Four spin-½ fermions in a triple well, in one dimension

Four spin-½ fermions (ħ = m = 1) move in the continuum on the whole line, in the potential v(x) = −5/cosh²(x + 2) − 5/cosh²(x) − 5/cosh²(x − 2). They have the Gaussian repulsion w(r) = 2 exp(−4r²). E is the lowest singlet, and E′ the lowest triplet.

Bounds, including those on v, orbital energies and Onsager's cost, are rounded outwards (lower ones down, upper ones up). Gaps come from the printed numbers.

Cutting the line at ±6 with Neumann conditions can only lower E, and v ≥ −0.007 outside. With one, two, three or four particles out there, their repulsion dropped and the rest bounded as below, the energy is at least −13.471 − 0.007 = −13.478, −9.344 − 2 × 0.007 = −9.358, −4.844 − 3 × 0.007 = −4.865 or −4 × 0.007 = −0.028. So a lower bound for |x| < 6 holds on the whole line, up to −13.478.

Inside the cuts, orbitals 1 to 6 have energies of at least −4.844, −4.329, −3.947, −2.723, −1.804, −0.920. Dropping w gives E ≥ −2 × 4.844 − 2 × 4.329 = −18.346.

Onsager: w is positive definite, so the four particles with countercharges 0.6, 0.7 and 0.6 at −2, 0 and 2 have energy ≥ 0, self-terms included. In place of their repulsion, v gains 0.6w(|x + 2|) + 0.7w(|x|) + 0.6w(|x − 2|), at a cost of ½(4 + 0.6² + 0.7² + 0.6²)w(0) + 0.84w(2) + 0.36w(4) ≤ 5.211. The new levels inside the cuts give E ≥ −2 × 4.197 − 2 × 3.754 − 5.211 = −21.113, worse than dropping w.

A preliminary trial state gives E ≤ −17.16. Bazley's inequality w ≥ P[P(w + c)⁻¹P]⁻¹P − c holds for any projection P and shift c > 0. If P keeps the orbital products with energy under the cutoff −17.16 + 6c, all others stay at or above −17.16, and a finite matrix gives the bound. Projected singly, the pairs in the orbitals (1,1,2,2), even or odd under exchange, would trade means for harmonic means:
pair | number | ⟨w⟩ | 1/⟨1/(w + 0.05)⟩ − 0.05
(1,1) even | 1 | 0.535 | 0.052
(1,2) odd | 3 | 0.202 − 0.175 ≈ 0.027 | 0.004
(1,2) even | 1 | 0.202 + 0.175 ≈ 0.377 | 0.032
(2,2) even | 1 | 0.411 | 0.029
First order is about −18.346 + 0.535 + 3 × 0.027 + 0.377 + 0.411 ≈ −16.942. The cutoff −16.86 keeps five singlets and gives −18.116. The best trial state's main configurations in the first eight orbitals have these uncertified weights.
orbitals | energy | in that matrix's lowest state | in the best trial state
(1,1,2,2) | −2 × 4.844 − 2 × 4.329 = −18.346 | 0.9935 | 0.8786
(1,1,3,3) | −2 × 4.844 − 2 × 3.947 = −17.582 | 0.0061 | 0.0714
(1,1,2,4) | −2 × 4.844 − 4.329 − 2.723 = −16.740 | left out | 0.0104
(1,2,2,3) | −4.844 − 2 × 4.329 − 3.947 = −17.449 | 0.0004 | 0.0089
(2,2,3,3) | −2 × 4.329 − 2 × 3.947 = −16.552 | left out | 0.0083
(1,2,3,4) | −4.844 − 4.329 − 3.947 − 2.723 = −15.843 | left out | 0.0042
(1,2,3,6) | −4.844 − 4.329 − 3.947 − 0.920 = −14.040 | left out | 0.0026
all others | – | under 0.0005 | 0.0156

Rayleigh–Ritz with walls at ±6 gives upper bounds, and gaps are relative to w's effect, 1.16.
c | cutoff | Neumann states | lower | upper | gap | time
0.05 | −16.86 | 5 | −18.12 | −17.04 | 93% | 80 ms
0.3 | −15.36 | 14 | −17.71 | −17.09 | 53% | 0.10 s
0.7 | −12.96 | 59 | −17.42 | −17.15 | 23% | 0.12 s
1 | −11.16 | 144 | −17.33 | −17.16 | 15% | 0.17 s
2 | −5.16 | 1009 | −17.224 | −17.188 | 3.1% | 1.1 s
At the fixed cutoff −11.16, c = 0.05 gives −17.77, c = 0.5 gives −17.41, c = 1 gives −17.33 and c = 1.1 gives only the omitted states' −11.16 − 6 × 1.1 = −17.76. Altogether −17.224 ≤ E ≤ −17.188.

The same method encloses the other states.
state | bound without w (inside the cuts) | main orbitals and weight | lower | upper | minus E
lowest triplet | −17.964 | (1,1,2,3), 96% | −17.022 | −16.986 | [0.166, 0.238]
lowest quintet | −15.843 | (1,2,3,4), over 99% | −15.538 | −15.525 | [1.650, 1.699]
The ratio of the quintet's excitation energy to the triplet's lies in [6.9, 10.3].

Other repulsions give:
w | E | E′ − E
0.2 exp(−4r²) | [−18.2080, −18.2062] | [0.3506, 0.3540]
0.5 exp(−4r²) | [−18.0196, −18.0106] | [0.3064, 0.3234]
exp(−4r²) | [−17.737, −17.709] | [0.239, 0.293]
3 exp(−4r²) | [−16.85, −16.73] | [0.04, 0.28]